Rydberg blockade on a line of 16, at detuning Δ = 0

16 atoms are numbered along a line, and neighbours are blockaded. No such pair may be doubly excited. In units of half the Rabi frequency, H = −Σ σˣᵢ − Δk on the allowed configurations, where k counts excited atoms and Δ = 0. Bound the lowest energy E₀.

Bounds, including those on Hψ/ψ, ⟨k⟩ and the cliques' levels, are rounded outwards (lower ones down, upper ones up). Widths come from the printed bounds.

Keeping the blockade only inside the cliques {1,2}, {3,4}, {5,6}, {7,8}, {9,10}, {11,12}, {13,14}, {15,16} enlarges the space, which can only lower the energy. Each clique is then a superatom whose drive grows as √size, with lowest level −√2 > −1.415, so E₀ ≥ −8×1.415 = −11.32.

Off-diagonal elements are ≤ 0, so E₀ ≥ min Hψ/ψ for any ψ > 0 (Barta). The N(k) configurations with k excitations leave at most F(k) atoms free to be excited. Take ψ = 0.71ᵏ. Then Hψ/ψ (last column) is lowest for an excited set that leaves the most free:
k | N | such a set | its free atoms | F | −k/0.71 − 0.71F ≥
0 | 1 | {} | {1…16} | 16 | −11.36
1 | 16 | {1} | {3…16} | 14 | −11.35
2 | 105 | {1,3} | {5…16} | 12 | −11.34
3 | 364 | {1,3,5} | {7…16} | 10 | −11.33
4 | 715 | {1,3,5,7} | {9…16} | 8 | −11.32
5 | 792 | {1,3,5,7,9} | {11…16} | 6 | −11.31
6 | 462 | {1,3,5,7,9,11} | {13,14,15,16} | 4 | −11.3
7 | 120 | {1,3,5,7,9,11,13} | {15,16} | 2 | −11.28
8 | 9 | {1,3,5,7,9,11,13,15} | {} | 0 | −11.27
So this ψ gives E₀ ≥ −11.36. From above, ψ = 0.65ᵏ weights the rows by N×0.4225ᵏ ≈ 1, 6.76, 18.7, 27.5, 22.8, 10.7, 2.63, 0.288, 0.00914. The unrounded weights give ⟨k⟩ ≥ 3.198, so E₀ ≤ −(2/0.65)⟨k⟩ ≤ −9.84.

Now let ψ be any function of k. Barta gives E₀ ≥ −11.32 if every ratio r(k) = ψ(k+1)/ψ(k) has F(k)r(k) ≤ 11.32 − k/r(k−1). Rounding each down:
  r(0) = 11.32/16 → 0.707
  r(1) = (11.32 − 1/0.707)/14 → 0.707
  r(2) = (11.32 − 2/0.707)/12 → 0.707
  r(3) = (11.32 − 3/0.707)/10 → 0.707
  r(4) = (11.32 − 4/0.707)/8 → 0.707
  r(5) = (11.32 − 5/0.707)/6 → 0.707
  r(6) = (11.32 − 6/0.707)/4 → 0.708
  r(7) = (11.32 − 7/0.708)/2 → 0.716
and finally 11.32 − 8/0.716 ≈ 0.15 ≥ 0. This is a tridiagonal eigenproblem with squared off-diagonals (k+1)F(k) = 16, 28, 36, 40, 40, 36, 28, 16. Rayleigh's upper bound replaces F(k) by its mean (k+1)N(k+1)/N(k), giving 16, 2²×105/16 ≈ 26.3, 3²×364/105 ≈ 31.2, 4²×715/364 ≈ 31.4, 5²×792/715 ≈ 27.7, 6²×462/792 ≈ 21.0, 7²×120/462 ≈ 12.7, 8²×9/120 ≈ 4.80.

Barta's and Rayleigh's bounds, each optimized separately, with parameters counted after symmetry and widths relative to the 9.9434 that driving provably gains:
  ψ(k), from the two tridiagonal eigenvalues (8 parameters): [−11.3138, −9.8474], 15%
  a factor per excited atom (8 parameters): [−11.3138, −9.9024], 14%
  × a function of k (15 parameters): [−11.0180, −9.9065], 11%
  × a factor per free atom (22 parameters, 0.2 s): [−10.0470, −9.9407], 1.1%
  eigenvector (all 2584 configurations): [−9.9435, −9.9434]

Eigenvectors also give E₀ ≥ −9.1467 at Δ = −0.25 and −10.8312 at 0.25. By concavity in Δ, the ground state's ⟨k⟩ lies between 4(9.9434 − 9.1467) = 3.1868 and 4(10.8312 − 9.9434) = 3.5512.